Ising model on the stacked honeycomb lattice, with J₁, J₂, J₃, Y and h

The infinite stacked honeycomb lattice consists of the integer points (x, y, z) with x − y not divisible by 3, with metric R² = x² + xy + y² + 2z². Each site has a spin σ = ±1, and H = Σ J σᵢσⱼ + Σ Y σᵢσⱼσₖσₗ − Σ h σᵢ, counting each pair once, with couplings labelled by symmetry class. Y acts on every image of the rectangle (1,0,0), (0,1,0), (1,0,1), (0,1,1) (3/2 per site).

class | R² | example | pairs per site
1 | 1 | (1,0,0) to (0,1,0) | 3/2
2 | 2 | (1,0,0) to (1,0,1) | 1
3 | 3 | (0,1,0) to (1,0,1), Δz = ±1 | 3

Bound the ground-state energy per site, E₀, for (J₁, J₂, J₃, Y, h) = (3, 2, 1, 1, 10), (6, −2, −1, −1, 5) and (3, 1, 1, −1, 1).

With spatial averages M = ⟨σ⟩, C = ⟨σᵢσⱼ⟩ and U = ⟨σᵢσⱼσₖσₗ⟩, the energy per site is E = (3/2)J₁C₁ + J₂C₂ + 3J₃C₃ + (3/2)YU − hM. An inequality that holds in every state of a small cluster can be averaged over all the cluster's symmetry images. That makes it a linear constraint on these moments in any configuration, periodic or not. Below, a, b, c, … are the values on a cluster's sites, in order, and brackets give the classes of their pairs. Each step adds a constraint that the last optimum violates, and minimizes E again. The steps were picked from a wider search, with the final certificate known.

For (3, 2, 1, 1, 10), E = −10M + (9/2)C₁ + 2C₂ + 3C₃ + (3/2)U. Term by term, E ≥ −21 at the moments (M, C₁, C₂, C₃, U) = (1, −1, −1, −1, −1).
On the pair a (1,0,0), b (0,1,0) [in class 1], L₁ = ⟨(1−a)(1−b)⟩ = 1 − 2M + C₁ ≥ 0. It was −2 at the last optimum; now linear programming gives E ≥ −12 at (1, 1, −1, −1, −1).
On (0,1,0), (1,0,1) [in class 3], L₂ = ⟨(1−a)(1−b)⟩ = 1 − 2M + C₃ ≥ 0. It was −2; now E ≥ −11 at (0, −1, −1, −1, −1).
On the right triangle a (1,0,0), b (0,1,0), c (1,0,1) [ab in class 1; ac in 2; bc in 3], ⟨(a+b+c)²⟩ = 3 + 2C₁ + 2C₂ + 2C₃ ≥ 1, as the sum is odd, so L₃ = 1 + C₁ + C₂ + C₃ ≥ 0. It was −2; now E ≥ −17/2 at (1/2, 0, −1, 0, −1).
On (1,0,0), (1,0,1) [in class 2], L₄ = ⟨(1−a)(1−b)⟩ = 1 − 2M + C₂ ≥ 0. It was −1; now E ≥ −8 at (1/3, −1/3, −1/3, −1/3, −1).
On the rectangle a (1,0,0), b (0,1,0), c (1,0,1), d (0,1,1) [ab, cd in 1; ac, bd in 2; ad, bc in 3], ⟨(a+b+c+d−1)²⟩ = 5 − 8M + 4C₁ + 4C₂ + 4C₃ ≥ 1, so L₅ = 1 − 2M + C₁ + C₂ + C₃ ≥ 0. It was −2/3; now E ≥ −7 at (0, −1, 1, −1, −1).
On the rectangle a (1,0,0), b (0,1,0), c (1,0,1), d (0,1,1) [ab, cd in 1; ac, bd in 2; ad, bc in 3; abcd in U], ⟨(1−a)(1−b)(1+c)(1+d) + (1+a)(1+b)(1−c)(1−d)⟩ = 2 + 4C₁ − 4C₂ − 4C₃ + 2U, so L₆ = 1 + 2C₁ − 2C₂ − 2C₃ + U ≥ 0. It was −2; now E ≥ −13/2 at (1/2, 0, 0, 0, −1).
The certificate is E + 13/2 = (3/2)L₂ + (1/2)L₄ + 3L₅ + (3/4)L₆ + (3/4)(1 + U), in which no term is negative. From above, a search of periodic cells suggests σ = −1 only where 2x − 2y + 3z ≡ 2 mod 6 (4-site cell). Per cell 3 of 6, 2 of 4 and 6 of 12 pairs are antiparallel, which matches the optimum, so E₀ = −13/2.
Relative to the ordering energy (a uniformly random configuration’s energy minus this one’s), 13/2, the gap went 223%, 85%, 69%, 31%, 23%, 7.7%, 0, and dropping one constraint reopens it to 23% (L₂), 23% (L₅) or 7.7% (L₆). Dropping just L₄ costs nothing. For general couplings the multipliers are (6J₃ + 2h − 3J₁ − 4J₂)/6 on L₂, (2J₂ + 2h − 3J₁ − 12J₃)/6 on L₄, (6J₁ + 2J₂ + 6J₃ − h)/6 on L₅, (3J₁ − 2J₂ − 6J₃ + h)/12 on L₆ and (2J₂ + 6J₃ + 18Y − 3J₁ − h)/12 on (1 + U). Varying h alone, the proof holds for 17/2 ≤ h ≤ 19.

For (6, −2, −1, −1, 5), E = −5M + 9C₁ − 2C₂ − 3C₃ − (3/2)U. With L₁ to L₆, E ≥ −23/2 at (0, −1, −1, 1, 1).
The certificate is E + 23/2 = (5/2)L₁ + L₆ + (9/2)(1 + C₁) + (1 − C₃) + (5/2)(1 − U). Take σ = −1 only where 2x − 2y + 3z ≡ 1, 2 mod 6 (4-site cell). Per cell 6 of 6, 4 of 4 and 0 of 12 pairs are antiparallel, which matches the optimum, so E₀ = −23/2.
Relative to the ordering energy, 23/2, dropping one constraint reopens the gap to 35% (L₆). Dropping just L₁ costs nothing. As C₂ = −1 − (1/2)L₆ + (1 + C₁) + (1 − C₃) − (1/2)(1 − U), and C₂ ≥ −1 always, any configuration within ε of E₀ has −1 ≤ C₂ ≤ −1 + ε.

For (3, 1, 1, −1, 1), E = −M + (9/2)C₁ + C₂ + 3C₃ − (3/2)U. With L₁ to L₆, E ≥ −8 at (0, −1, 1, −1, 1).
The certificate is E + 8 = (1/2)L₃ + (1/2)L₅ + (7/2)(1 + C₁) + 2(1 + C₃) + (3/2)(1 − U). Take σ = −1 only where x − y ≡ 1 mod 3 (2-site cell). Per cell 3 of 3, 0 of 2 and 6 of 6 pairs are antiparallel, which matches the optimum, so E₀ = −8.
Relative to the ordering energy, 8, dropping one constraint reopens the gap to 13% (L₃). Dropping just L₅ costs nothing. For general couplings the multipliers are (2J₂ − h)/2 on L₃, h/2 on L₅, (3J₁ − 2J₂)/2 on (1 + C₁), 3J₃ − J₂ on (1 + C₃) and −3Y/2 on (1 − U). Varying h alone, the proof holds for 0 ≤ h ≤ 2.

The searches whose results were kept took 0.6 s.